Bounds on the spin states of two spin-1 ions joined by a ligand at 95°

The cluster has six orbitals and eight electrons, with model parameters in eV:
- ions A and B: orbitals d₁ and d₂ at ε = −5.4; U = 5, J = 0.8
- ligand L: orbitals x and y at ε = −6; U = 4, J = 1.2
Each atom has Σ εᵢnᵢ + U Σ nᵢ↑nᵢ↓, plus Kanamori's (U − 5J/2)nᵢnⱼ − 2J Sᵢ·Sⱼ + J(c†ᵢ↑c†ᵢ↓cⱼ↓cⱼ↑ + h.c.) for each pair of its orbitals. The hopping −t Σσ (c†ᵢσ cⱼσ + h.c.) has t = 0.44 for A(d₁)–L(x); t = −0.44 for B(d₁)–L(x); t = 0.41 for A(d₁)–L(y) and B(d₁)–L(y); t = 0.1 for A(d₁)–B(d₁).

E(S) is this finite model's lowest energy with total spin S, measured from −28.4 eV, the rounded minimum without hopping. Which spin is lowest, and how much of the Hilbert space does a proof need?

Bounds are rounded outwards (lower ones down, upper ones up, after a tiny safety margin that can shift even round values). Differences and percentages come from the printed numbers.

Write n(s) for an atom with n electrons and spin s. The atomic multiplets used below are
- A and B: 1(1/2) at −5.4; 2(1) at −8.2; 2(0) at −6.6; 3(1/2) at −5.2
- L: 2(1) at −11.6; 2(0) at −9.2 and −6.8; 3(1/2) at −12; 4(0) at −12

Sort the states of spin S into classes by the multiplet on each atom, merging classes that differ by a symmetry of the bond pattern. If a state's parts have lengths xₖ, then ⟨H⟩ ≥ Σ fₖxₖ² − 2Σ τₖₗxₖxₗ, where fₖ is class k's atomic energy and τₖₗ, for l < k, is the norm of the hopping between two classes. So this comparison matrix's lowest eigenvalue bounds E(S) from below. H also conserves the parity of the electron count in each of {A(d₁), L(x), L(y), B(d₁)}, A(d₂) and B(d₂), so each parity sector can have its own matrix, and E(S) is at least the least of their bounds. Numerically a lowest state lies in (even, odd, odd) for S = 0, 1 and 2. There the matrix has eight classes for S = 0, eight classes for S = 1 and three classes for S = 2. Hopping within a class lowers f by the amount shown.

class | A L B | f | τ to earlier rows, S = 0 | τ to earlier rows, S = 1 | τ to earlier rows, S = 2 | x² at the bound, S = 0 | true weight
1 | 2(1) 4(0) 2(1) | 0 | – | – | – | 0.915 | 0.929
2 | 2(1) 4(0) 2(0) | 1.6 | no such state | – | no such state | – | –
3 | 3(1/2) 3(1/2) 2(1) | 3 | 0.851 to 1, 0.0500 within | 0.851 to 1, 0.601 to 2, 0.100 within | 0.851 to 1, 0.100 within | 0.079 | 0.069
4 | 2(0) 4(0) 2(0) | 3.2 | – | no such state | no such state | 0.00004 | <10⁻⁵
5 | 3(1/2) 3(1/2) 2(0) | 4.6 | 0.0866 to 3, 0.851 to 4, 0.0500 within | 0.601 to 2, 0.0866 to 3, 0.0500 within | no such state | 0.0003 | 0.00006
6 | 3(1/2) 4(0) 1(1/2) | 5.8 | 0.173 to 1, 0.737 to 3, 0.100 to 4, 0.425 to 5 | 0.141 to 1, 0.141 to 2, 0.737 to 3, 0.425 to 5 | no such state | 0.004 | 0.001
7 | 3(1/2) 2(1) 3(1/2) | 6.4 | 0.425 to 3, 0.737 to 5 | 0.737 to 3, 0.601 to 5 | 0.851 to 3 | 0.0004 | 0.0003
8 | 3(1/2) 2(0) 3(1/2) | 8.8 | 0.737 to 3, 0.425 to 5 | 0.737 to 3, 0.425 to 5 | no such state | 0.0006 | 0.0005
9 | 3(1/2) 2(0) 3(1/2) | 11.2 | 0.737 to 3, 0.425 to 5 | 0.737 to 3, 0.425 to 5 | no such state | 0.0004 | <10⁻⁵

With their entries unrounded, the matrices' lowest eigenvalues are at least −0.2610, −0.2879 and −0.2388. Next, keep all states below a cut in f. Alone they give an upper bound. Keeping their coupling to the rest, whose own block is replaced by floors from its comparison matrix, gives a lower bound. For S = 0 the cuts keep 1, 1, 41 and 64 of 105 states. The last row is a verified diagonalization, and the others took 0.4 s in all.

method | E(0) | E(1) | E(2)
classes by charge alone | ≥ −0.5057 | ≥ −0.3974 | ≥ −0.2418
classes by multiplet | ≥ −0.2666 | ≥ −0.3138 | ≥ −0.2418
classes by multiplet and parity | ≥ −0.2610 | ≥ −0.2879 | ≥ −0.2388
cut at 1 eV | [−0.261, 0.001] | [−0.288, 0.001] | [−0.239, 0.001]
cut at 3 eV | [−0.261, 0.001] | [−0.288, 0.001] | [−0.239, 0.001]
cut at 6 eV | [−0.2366, −0.2306] | [−0.2349, −0.2284] | [−0.2314, −0.2240]
cut at 10 eV | [−0.2366, −0.2364] | [−0.2349, −0.2347] | [−0.2314, −0.2313]
all states | [−0.23654, −0.23653] | [−0.23483, −0.23482] | [−0.23140, −0.23139]

For S = 0 the multiplet bound in the sector shown misses the last row's upper end by 0.02447 eV, or 10% of |E(0)|, which measures the gain from hopping. Making the true state's couplings between classes all negative changes nothing, so the slack comes from its parts not attaining the norms and floors. The ground state is a singlet, and the triplet is 1.70 to 1.72 meV higher. Given its upper bound, the rows down to the cut at 6 eV already exclude the other spins shown. Comparing the bounds by multiplet and parity with each other would wrongly favour S = 1. Successive intervals from S = 0 are in the ratio 1 : 2.01, where a Heisenberg coupling gives 1 : 2 and pure double exchange gives equal ones.

With every hopping scaled, the bound by multiplet and parity and a numerical eigenvector give these brackets.

factor | E(0) | E(1) | E(2) | width/|E(0)|
0.25 | [−0.01565, −0.01536] | [−0.01567, −0.01525] | [−0.01516, −0.01502] | 1.9%
0.5 | [−0.0636, −0.0609] | [−0.0650, −0.0605] | [−0.0607, −0.0596] | 4.4%
1.5 | [−0.598, −0.508] | [−0.723, −0.504] | [−0.520, −0.498] | 18%
2 | [−1.071, −0.855] | [−1.373, −0.850] | [−0.882, −0.840] | 25%